Γ₈⊗(e + t₂) Jahn–Teller model: lowest level of a sector

An electronic quartet is coupled to five degenerate vibrations aᵢ through Hermitian 4×4 matrices with ΓᵢΓₖ + ΓₖΓᵢ = 2δᵢₖ. Their number of quanta, N = Σaᵢ†aᵢ, has no cut-off, and in units of one quantum
H = N + 1.5ΣᵢΓᵢ(aᵢ + aᵢ†).
Enclose the lowest energy E among the states that H connects to a state of two quanta that ΣΓᵢaᵢ annihilates.

Bounds are rounded outwards (lower ones down, upper ones up). Gaps, misses and percentage errors come from the printed numbers.

With A = ΣΓᵢaᵢ, anticommutation gives AA† + A†A = 2N + 5. So repeated A† generates a chain from N = 2, along which A†A takes the values 0, 9, 2, 11, 4, …. In this chain d(n) = ⟨n|H|n⟩ and β(n) = ⟨n−1|H|n⟩², counting sites from 0.
d(2j) = 2j + 2, β(2j) = 2.25(2j).
d(2j+1) = 2j + 3, β(2j+1) = 2.25(2j+9).
Thus d = 2, 3, 4, 5, 6, 7, 8, 9, … and β = 0, 20.25, 4.5, 24.75, 9, 29.25, 13.5, 33.75, ….

For any weight q > 0, a link can lower the energy by at most qψ(n)² + (β/q)ψ(n−1)², by a completed square. So H ≥ diag R, with R(n) = d(n) − q(n) − β(n+1)/q(n+1) and q(0) = 0. The weights q(2j) = 2j and q(2j+1) = 0.4(2j+9) give
R(2j) = 2j + 2 − 2j − 5.625 = −3.625,
R(2j+1) = 2j + 3 − 0.4(2j+9) − 2.25 = 1.2j − 2.85.
So R = −3.625, −2.85, −3.625, −1.65, −3.625, … and E ≥ R(0) = −3.625.

Now keep sites 0 to 9 exact. For the tail, q(2j) = 0.9(2j) and q(2j+1) = 0.5(2j+9) give
R(2j) = 2j + 2 − 0.9(2j) − 4.5 = 0.2j − 2.5,
R(2j+1) = 2j + 3 − 0.5(2j+9) − 2.5 = j − 4.
Beyond site 9, R(n) ≥ R(10) = −1.5 ≥ x = −2.828, so there the pivots of H − x, eliminated inwards by p(n) = d(n) − x − β(n+1)/p(n+1), are at least q(n). From q(10) = 9, rounding down:
p(9): 13.828 − 22.5/9 → 11.328
p(8): 12.828 − 38.25/11.328 → 9.451
p(7): 11.828 − 18/9.451 → 9.923
p(6): 10.828 − 33.75/9.923 → 7.426
p(5): 9.828 − 13.5/7.426 → 8.01
p(4): 8.828 − 29.25/8.01 → 5.176
p(3): 7.828 − 9/5.176 → 6.089
p(2): 6.828 − 24.75/6.089 → 2.763
p(1): 5.828 − 4.5/2.763 → 4.199
p(0): 4.828 − 20.25/4.199 → 0.005
All are positive, so E ≥ −2.828. The state ψ = (93, −100, 77, −63, 36, −25, 12, −7, 3, −1) has Σψ² = 30671 and Σdψ² = 17298 + 30000 + 23716 + 19845 + 7776 + 4375 + 1152 + 441 + 90 + 11 = 104704, and the links subtract 2(9300√20.25 + 7700√4.5 + 4851√24.75 + 2268√9 + 900√29.25 + 300√13.5 + 84√33.75 + 21√18 + 3√38.25) ≥ 191373, so ⟨H⟩ ≤ (104704 − 191373)/30671 ≤ −2.825.

The coupling lowers the level by S = d(0) − E ≈ 4.83. Each row is a separate certificate, whose pivots keep more digits than the worked ones.
last site kept | lower (pivots) | upper (chain cut there) | gap/S | time
1 | −3.32 | −2.02 | 0.27 | 3 ms
3 | −2.96 | −2.65 | 0.064 | 3 ms
5 | −2.843 | −2.800 | 0.0089 | 3 ms
8 | −2.8267 | −2.8254 | 2.7e-4 | 3 ms
11 | −2.8261983 | −2.8261912 | 1.5e-6 | 4 ms
14 | −2.826196414 | −2.826196370 | 9.1e-9 | 4 ms

The bound −3.625 misses by 17% of S, of which 72% is ⟨R⟩ − R(0) and 28% the dropped squares. Uncertified, ⟨N⟩ ≈ 3.41.

Second-order perturbation theory about site 0 gives 2 − 20.25/1 ≈ −18.250, which is too low by 319% of S. Fourth order adds (20.25/1²)(20.25/1 − 4.5/2) ≈ 364.500, and the sum, 346.250, is too high by 7227% of S.

With the couplings scaled by λ, new round weights, and the miss and S taken from each row's upper bound:
λ | bound from the least R | E | its miss/S
0.25 | 1.125 | [1.232, 1.233] | 14%
0.5 | −0.250 | [0.016, 0.017] | 13%
1.5 | −8.25 | [−6.29, −6.28] | 24%
2 | −12.40 | [−10.55, −10.54] | 15%
3 | −25.00 | [−22.05, −22.04] | 12%